Weighted clusters for the spin-1/2 ring-exchange model on a partly triangle-decorated square-octagon lattice, J = (1, 0.2, 0.5), K = 0.2

Spins 1/2 sit on the infinite square-octagon lattice with an extra site joined to both ends of each bond of one kind. Its 2D cell has six sites (A1 to A4, B1, B2), and A4(−1,0) is A4 shifted by (−1,0) cells. Each cell's ten bonds form three symmetry classes:
class 1, J₁ = 1: A1–A3, A1–A4(−1,0), A2–A3(0,−1), A2–A4(−1,−1) (original bonds, making squares)
class 2, J₂ = 0.2: A1–A2, A3–A4 (original bonds, making dimers)
class 3, J₃ = 0.5: A1–B1, A2–B1, A3–B2, A4–B2 (making three-site paths)
H = Σ J Sᵢ·Sⱼ + K Σ R counts each bond once, with K = 0.2 and ħ = 1. Each cell has a term R on the ring A1–A3–A2(0,1)–A4(−1,0). It is the cyclic permutation of the four spins plus its inverse. Bound the ground-state energy per site, e.

Bounds are rounded outwards (lower ones down, upper ones up). Gaps and percentages come from the printed numbers.

Let c₁, c₂, c₃ be the means of ⟨S·S⟩ over each class and r that of ⟨R⟩ over the rings. Then e = (2/3)c₁ + (1/15)c₂ + (1/3)c₃ + (1/30)r. One bond has S·S = −3/4, 1/4 at total spin 0, 1, with levels −0.75, 0.25 in class 1; −0.15, 0.05 in class 2; −0.375, 0.125 in class 3. R lies between −2 and 2. Term by term, e ≥ −(2/3) × 0.75 − (1/3) × 0.15 − (2/3) × 0.375 − (1/6) × 0.4 > −0.8667.

Any state bounds e from above. These repeat a unit along the given cell vectors, perhaps with commuting or disjoint gates on top, so that interval arithmetic can evaluate them on the infinite lattice.
optimized unit | repeated by | e ≤
six unentangled spins | (1,0) (0,1) | −0.2333
two 12-site clusters | (2,0) (1,−2) | −0.3430
two 12-site clusters joined by four 4-site and two 3-site gates | (2,0) (1,−2) | −0.3502

For Anderson's cluster bound, spread one cell's total couplings, 4 for c₁, 0.4 for c₂, 2 for c₃ and 0.2 for r, over the matching terms in a cluster, to make an operator W. Averaged over its symmetry copies, ⟨W⟩ = 6e in the ground state, so e ≥ λ/6 for its lowest eigenvalue λ. The weights can be tuned, and other terms added with weights that cancel over equivalent places, since neither changes that average. These are five of 38 clusters tried with tuned weights, each the best trade-off of bound and simplicity in its size range, except IV, picked as a weaker contrast:
I, A1 with its four neighbours and three further sites: A1, A2, B1, A3, A4(−1,0), A2(0,1), B2, B2(−1,0)
II, A1 with its four neighbours and five further sites: A1, A2, B1, A3, A4(−1,0), A2(0,1), B1(0,1), A1(0,1), B2, B2(−1,0)
III, a class-1 square with its eight neighbours: A1, A3, A2(0,1), A4(−1,0), B1, B2, B1(0,1), B2(−1,0), A2, A4, A1(0,1), A3(−1,0)
IV, B1 with its two neighbours and ten further sites: B1, A1, A2, A3, A3(0,−1), A4(−1,0), A4(−1,−1), A1(0,−1), A2(0,1), B1(0,1), B1(0,−1), A1(0,1), A2(0,−1)
V, a class-1 square with its eight neighbours and four further sites: A1, A3, A2(0,1), A4(−1,0), B2(−1,0), A3(−1,0), B2, A4, B1, B1(0,1), A2, A1(0,1), A1(−1,0), A2(−1,1), A1(1,0), A2(1,1)

The table has certified lower bounds on e, with the number of free weights in brackets. The gap is from a row's best bound to the best trial state's energy, relative to 0.3585, that state's depth below the infinite-temperature energy 1/120.
cluster | sites | bonds by class | equal weights | tuned weights | added pair terms | added four-site terms | gap | seconds
I | 8 | 4+1+4 | −0.3804 | −0.3712 (3) | −0.3676 (7) | −0.3673 (28) | 4.8% | 0.3
II | 10 | 4+2+6 | −0.3803 | −0.3660 (2) | −0.3647 (6) | −0.3646 (34) | 4.0% | 0.7
III | 12 | 4+4+8 | −0.3979 | −0.3646 (1) | none free | none free | 4.0% | 0.6
IV | 13 | 8+3+6 | −0.3861 | −0.3682 (4) | −0.3622 (10) | not run | 3.3% | 1
V | 16 | 8+4+8 | −0.4150 | −0.3632 (5) | −0.3625 (17) | not run | 3.4% | 20
On IV, tuned weights close 50% of the gap from −0.3861 and added pair terms 17%.

Number the sites of III from 1 to 12. Each row's terms share its weight evenly.
for | terms | equal weight | mean in a ground state of that W | tuned weight
c₁ | 1–2, 1–4, 2–3, 3–4 | 4 | −0.476 | 4
c₂ | 1–9, 2–10, 3–11, 4–12 | 0.4 | 0.111 | 0.4
c₃ | 1–5, 2–6, 3–7, 4–8 | 1 | −0.130 | 1.6
c₃ | 5–9, 6–10, 7–11, 8–12 | 1 | −0.725 | 0.4
r | 1–2–3–4 | 0.2 | 1.645 | 0.2
Equal weights let c₃ be −0.725 on 5–9 but −0.130 on the equivalent 1–5. Tuning gives these two terms the weights 0.10 and 0.40, and both means become −0.403 in a mixture of the tuned W's lowest states. For total Sᶻ = 0, 1, 2, 3, 4, W's lowest levels are −2.1880, −2.1825, −2.1570, −2.0081, −1.6566, and no other sector goes below the least of them. With these rounded weights, interval Cholesky factorization proves W ≥ −2.1880, so e ≥ −0.3647. The table's −0.3646 comes from a separate certificate, with the weights tuned to seven decimals.

The best lower bound is the table's entry for IV with added pair terms, whose certificate isn't printed. So −0.3622 ≤ e ≤ −0.3502, which is 0.1169 to 0.1289 below the unentangled state's −0.2333. Diagonalizing 18 sites with periods (1,1) (1,−2) gives an uncertified −0.3599.
uncertified mean | optimum of cluster IV | best trial state | difference × coefficient in e
c₁ | −0.3658 | −0.3672 | −0.0009
c₂ | 0.1545 | 0.1302 | −0.0016
c₃ | −0.3990 | −0.3621 | 0.0123
r | 0.1332 | 0.1987 | 0.0022
The last column adds up to 0.0120, which is cluster IV's gap.

Retuning cluster III, without added terms, at other values of K gives these bounds, beside its uncertified means:
K | e ≥ | c₁ | c₂ | c₃ | r
−0.4 | −0.4935 | −0.48 | 0.01 | −0.17 | 1.78
−0.2 | −0.4366 | −0.47 | 0.02 | −0.22 | 1.61
0 | −0.3885 | −0.44 | 0.07 | −0.31 | 1.21
0.4 | −0.3940 | −0.27 | 0.11 | −0.37 | −1.44
0.6 | −0.4477 | −0.26 | 0.08 | −0.33 | −1.72
1 | −0.5701 | −0.25 | 0.04 | −0.25 | −1.93
Used as a trial state at another K, the original ground state has energy e + ((1/6)r)(K − 0.2), which can't be below that row's bound. Since e ≤ −0.3502, K = 0.4 gives r ≥ (−0.3940 + 0.3502)/(1/30) ≥ −1.314 and K = 0 gives r ≤ (−0.3885 + 0.3502)/(−1/30) ≤ 1.149.